The mixture A₄B₂C₂ in a three-dimensional trap, with Gaussian forces

Four bosons A of mass 1, two bosons B of mass 1 and two bosons C of mass 6 move in ℝ³, each with p²/2m + ½mx² (ħ = ω = 1). A pair at distance r has V = −exp(−r²/4) for AA, V = −1.5 exp(−r²/4) for AB, V = 0.5 exp(−r²/4) for AC, V = −exp(−r²/4) for BB, V = 0.5 exp(−r²/4) for BC and V = 0 for CC. E is the ground-state energy.

Bounds, including those on the pairs' levels, are rounded outwards (lower ones down, upper ones up); a tiny safety margin can shift even round values. The gap and percentages come from the printed numbers.

The total mass is 4 + 2 + 12 = 18. Post's identity makes H − 3/2 a sum of pair terms ½wp² + ½kr² + V, with k = mm′/18 and w = (m + m′)²/(18mm′). Bazley's projection certifies their levels.
pair | number | k | w | √(wk) | first order | level ≥
AA | 6 | 1/18 | 2/9 | 0.1111 | 0.1667 − 0.5443 | −0.5202
AB | 8 | 1/18 | 2/9 | 0.1111 | 0.1667 − 0.8165 | −0.9146
AC | 8 | 1/3 | 49/108 | 0.38889 | 0.5833 + 0.3406 | 0.9108
BB | 1 | 1/18 | 2/9 | 0.1111 | 0.1667 − 0.5443 | −0.5202
BC | 4 | 1/3 | 49/108 | 0.38889 | 0.5833 + 0.3406 | 0.9108
CC | 1 | 2 | 2/9 | 0.666667 | 1.0000 + 0 | 0.9999
So E ≥ 1.5 − 6 × 0.5202 − 8 × 0.9146 + 8 × 0.9108 − 0.5202 + 4 × 0.9108 + 0.9999 = 2.4713.

The internal kinetic energy of A₄, B₂ and C₂ can be reshared, since any normalized mix of pᵢ − P/N, pⱼ − P′/N′ and two species' relative momentum is conjugate to r, with P and P′ their total momenta. A share s from N bosons of total mass M gives like pairs w = 4s/M, and n unlike pairs √w = Σ√(s(N − 1)²/Mn) + √((M + M′)²/18MM′n). A gives 0.478 (was 2/9) to AA, 0.373 (was 1/9) to AB and 0.149 (was 2/3) to AC; B gives 0.649 (was 2/9) to AB, 0.215 (was 1/9) to BB and 0.136 (was 2/3) to BC; C gives 0.147 (was 2/9) to AC, 0.077 (was 1/9) to BC and 0.776 (was 2/3) to CC (0.92 s to optimize).
pair | w, rounded down | √(wk) | first order | level ≥
AA | 0.478 × 1 ≥ 0.47800 | 0.16296 | 0.2444 − 0.4382 | −0.3284
AB | [√(0.373 × 9/32) + √(0.649 × 1/16) + √(1/32)]² ≥ 0.49290 | 0.16548 | 0.2482 − 0.6509 | −0.6644
AC | [√(0.149 × 9/32) + √(0.147 × 1/96) + √(1/27)]² ≥ 0.19035 | 0.25189 | 0.3778 + 0.3857 | 0.7500
BB | 0.215 × 2 ≥ 0.43000 | 0.15456 | 0.2318 − 0.4529 | −0.3581
BC | [√(0.136 × 1/8) + √(0.077 × 1/48) + √(49/432)]² ≥ 0.25727 | 0.29284 | 0.4393 + 0.3712 | 0.7969
CC | 0.776 × 1/3 ≥ 0.25866 | 0.71925 | 1.0789 + 0 | 1.0788
Now E ≥ 1.5 − 6 × 0.3284 − 8 × 0.6644 + 8 × 0.7500 − 0.3581 + 4 × 0.7969 + 1.0788 = 4.1227.

From above take exp(−½Σar²), with a = 0.17 for AA, 0.21 for AB, 0.25 for AC, 0.17 for BB, 0.25 for BC and 2 for CC. A pair has ⟨r²⟩ = (3/2)R and ⟨exp(−r²/4)⟩ = (1 + R/4)^(−3/2), where R is its resistance in a network of conductances a. Modes within A have stiffness 4 × 0.17 + 2 × 0.21 + 2 × 0.25 = 1.6, within B have stiffness 4 × 0.21 + 2 × 0.17 + 2 × 0.25 = 1.68 and within C have stiffness 4 × 0.25 + 2 × 0.25 + 2 × 2 = 5.5. Energies are rounded up.
pair | R | (3/4)a(1/m + 1/m′) | (3/4)kR | ⟨V⟩ | all such pairs
AA | 2/1.6 ≈ 1.250 | 0.2550 | 0.0521 | −0.6650 | −2.1474
AB | (3/4)/1.6 + (1/2)/1.68 + 1/2.3467 ≈ 1.1925 | 0.3150 | 0.0497 | −1.0141 | −5.1952
AC | (3/4)/1.6 + (1/2)/5.5 + 1/2.627 ≈ 0.9403 | 0.2188 | 0.2351 | 0.3643 | 6.5456
BB | 2/1.68 ≈ 1.1905 | 0.2550 | 0.0497 | −0.6765 | −0.3718
BC | (1/2)/1.68 + (1/2)/5.5 + 1/1.913 ≈ 0.9113 | 0.2188 | 0.2279 | 0.3676 | 3.2572
CC | 2/5.5 ≈ 0.36364 | 0.5000 | 0.5455 | 0 | 1.0455
With the centre of mass, E ≤ 4.6339.

So 4.1227 ≤ E ≤ 4.6339. The gap 0.5112 is 3.0% of the trial state's Σ|⟨V⟩| = 17.2, and resharing closed 76% of Post's. Gaussians of the unrounded widths overshoot the reshared levels by totals of 0.0138 for AA, 0.0800 for AB, 0.0097 for AC, 0.0022 for BB, 0.0414 for BC and 0.0002 for CC, leaving 0.3639 for the trial state's extra kinetic energy and rounding. Attraction wins, as E is below the free 12. Without the trap this state has internal energy −0.963 or less, so some of the atoms bind by themselves.

Changing only AB gives:
V for AB | A's share to AB | Post | reshared | upper
1.5 exp(−r²/4) | 0.038 | 13.968 | 14.961 | 17.419
−0.75 exp(−r²/4) | 0.241 | 7.137 | 8.278 | 8.540
−3 exp(−r²/4) | 0.541 | −7.565 | −4.776 | −3.829